¹⁹N in the p1/2–s1/2–d5/2 shell model with a Gaussian force, spin 1/2

¹⁹N is modelled as one proton and six neutrons outside an inert ¹²C core, in the finite basis of the orbits 0p1/2, 1s1/2 and 0d5/2 at ε = 0, 3.1 and 3.9 MeV. They interact only through the force v exp(−r₁₂²/(0.6 b)²), for oscillator orbitals of length b, with v = −72, −48, −12 and 30 MeV in triplet-even, singlet-even, triplet-odd and singlet-odd states. Bound E, the lowest of the 35 levels with spin I = 1/2 and either parity.

Bounds are rounded outwards (lower ones down, upper ones up). Gaps come from the printed numbers.

Diagonal elements of the interaction V, in MeV:
p1/2–p1/2, J = 0, 1: −1.07, −1.73
p1/2–s1/2, J = 0, 1: −1.97, −1.19 (T = 0) and −0.15, −0.54 (T = 1)
p1/2–d5/2, J = 2, 3: −2.05, −1.44 (T = 0) and −0.12, −0.76 (T = 1)
s1/2–s1/2, J = 0, 1: −1.35, −2.02
s1/2–d5/2, J = 2, 3: −0.44, −1.43 (T = 0) and −0.61, −0.09 (T = 1)
d5/2–d5/2, J = 0…5: −1.70, −1.15, −0.51, −0.83, −0.26, −1.63
Between J = 0 pairs in p1/2, s1/2, d5/2, V ≈ [−1.07, −0.37, −1.04; −0.37, −1.35, −0.53; −1.04, −0.53, −1.70].

Average over all determinants of protons (p1/2)¹, neutrons (p1/2)² (s1/2)² (d5/2)². Pair counts times means of the unrounded V, isospin 0 then 1, are 1.5·(−1.732) + 1.5·(−1.074) for p1/2–p1/2, 1·(−1.389) + 5·(−0.439) for p1/2–s1/2, 1·(−1.694) + 5·(−0.490) for p1/2–d5/2, 1·(−1.346) for s1/2–s1/2, 4·(−0.302) for s1/2–d5/2 and 1·(−0.440) for d5/2–d5/2. With Σε = 14, this centroid, taken without regard to spin, is −0.93.

H is the sum over 21 pairs of V + (ε₁ + ε₂)/6, whose lowest eigenvalues, with their (J, T), are at least −2.251 (1⁺, 0), −2.046 (0⁺, 1), −1.458 (0⁻, 0) and −1.401 (2⁻, 0). So E ≥ 21·(−2.251) ≥ −47.28. By Sasaki's bound one pair state holds at most (7 − 1)/2 = 3 pairs, so filling the multiplets gives E ≥ 9·(−2.251) + 9·(−2.046) + 3·(−1.458) ≥ −43.05.

Minimizing ⟨H⟩ over two-body density matrices that obey necessary conditions gives a lower bound. Coupled to good angular momentum, the matrix has 30 entries, with ⟨I²⟩ = 3/4 and ⟨T²⟩ ≥ 35/4. D, Q and G require ⟨O†O⟩ ≥ 0 for O = aa, a†a† and a†a, and T1 and T2 require ⟨O†O + OO†⟩ ≥ 0 for a†a†a† and a†a†a, in blocks labelled by the rank, parity and isospin of O. Where a row's optimum clearly violates a block not yet imposed, one is named. The last row gives up isospin averaging, to fix exactly Z = 1 valence proton.
conditions | blocks, largest size | E ≥ | gap | violated eigenvalue | time
D | 16, 3 | −34.5016 | 1779% | G(1⁺, 0): −5.3 | 10 ms
DQ | 32, 3 | −27.2505 | 1373% | G(0⁻, 0): −2.5 | 20 ms
DG | 36, 3 | −4.7378 | 113% | Q(1⁻, 0): −0.092 | 20 ms
DQG | 52, 3 | −4.6886 | 110% | T2(1/2⁺, 1/2): −0.18 | 20 ms
+T1 | 75, 8 | −4.5707 | 104% | T2(1/2⁺, 1/2): −0.11 | 60 ms
+T2 | 102, 24 | −4.0791 | 76% | – | 0.1 s
+sharp Z | 110, 48 | −2.7215 | 0.27% | – | 1 s
From above, diagonalization in the better parity sector (156 states, 10 ms) gives −2.7166. So −2.7215 ≤ E ≤ −2.7166 MeV, with the lower bound from the +sharp Z row, whose own certificate isn't printed. Gaps to that upper bound are shares of 1.7866 MeV, the trial state's gain below the centroid.

In the trial state, the DQG certificate's squares make up its gap of 1.9720 MeV (G 85%, D 13%, Q 2%). Of its 20 G blocks, these matter most. Listed, from unrounded values, are the lowest eigenvalue at the DQ optimum, the MeV lost if the block is dropped, its squares' value in the trial state, and the main transitions in its leading square.
block | eigenvalue | loss | value | transitions
(1⁺, 0) | −2.50 | 3.7 | 0.97 | 75% p1/2→p1/2, 14% d5/2→d5/2, 11% s1/2→s1/2
(3⁻, 0) | −0.93 | 1.5 | 0.31 | 86% d5/2→p1/2, 14% p1/2→d5/2
(2⁻, 0) | −0.93 | 1.4 | 0.06 | 99% d5/2→p1/2
(3⁺, 0) | −0.93 | 0.82 | 0.004 | 69% d5/2→d5/2, 27% d5/2→s1/2, 4% s1/2→d5/2
(0⁻, 0) | −2.50 | 0.71 | 0.04 | 99% s1/2→p1/2
(1⁻, 0) | −2.50 | 0.64 | 0.07 | 94% s1/2→p1/2, 6% p1/2→s1/2
(2⁺, 0) | −0.93 | 0.050 | 0.004 | 84% d5/2→s1/2, 16% s1/2→d5/2
(0⁺, 1) | −0.03 | 0.019 | 0.22 | 92% p1/2→p1/2, 6% s1/2→s1/2

The orbits' occupations (uncertified), and the number of pairs in the fullest J = 0 isotriplet:
optimum | p1/2 | s1/2 | d5/2 | pairs
DQ | 2.00 | 2.00 | 3.00 | 15.40
DQG | 2.91 | 1.63 | 2.45 | 2.39
+T1 | 2.96 | 1.66 | 2.39 | 2.35
+T2 | 3.01 | 1.65 | 2.33 | 2.17
diagonalization | 2.94 | 1.75 | 2.31 | 1.59

The lowest level of each of these spins, with the same H, has these two lower bounds and upper bound:
I | DQG | +T2, proton number fixed exactly | E ≤
1/2 | −4.69 | −2.73 | −2.71
3/2 | −4.55 | −2.53 | −1.45
5/2 | −4.29 | −2.18 | −1.40
7/2 | −3.93 | −1.68 | −1.04
9/2 | −3.31 | −0.99 | −0.95
11/2 | −2.47 | 0.89 | 1.12
13/2 | −1.25 | 3.30 | 3.93
Above the I = 1/2 level, I = 3/2 lies at 0.18 to 1.28, I = 5/2 lies at 0.53 to 1.33 and I = 7/2 lies at 1.03 to 1.69 MeV, and I = 9/2, 11/2 and 13/2 lie above it too.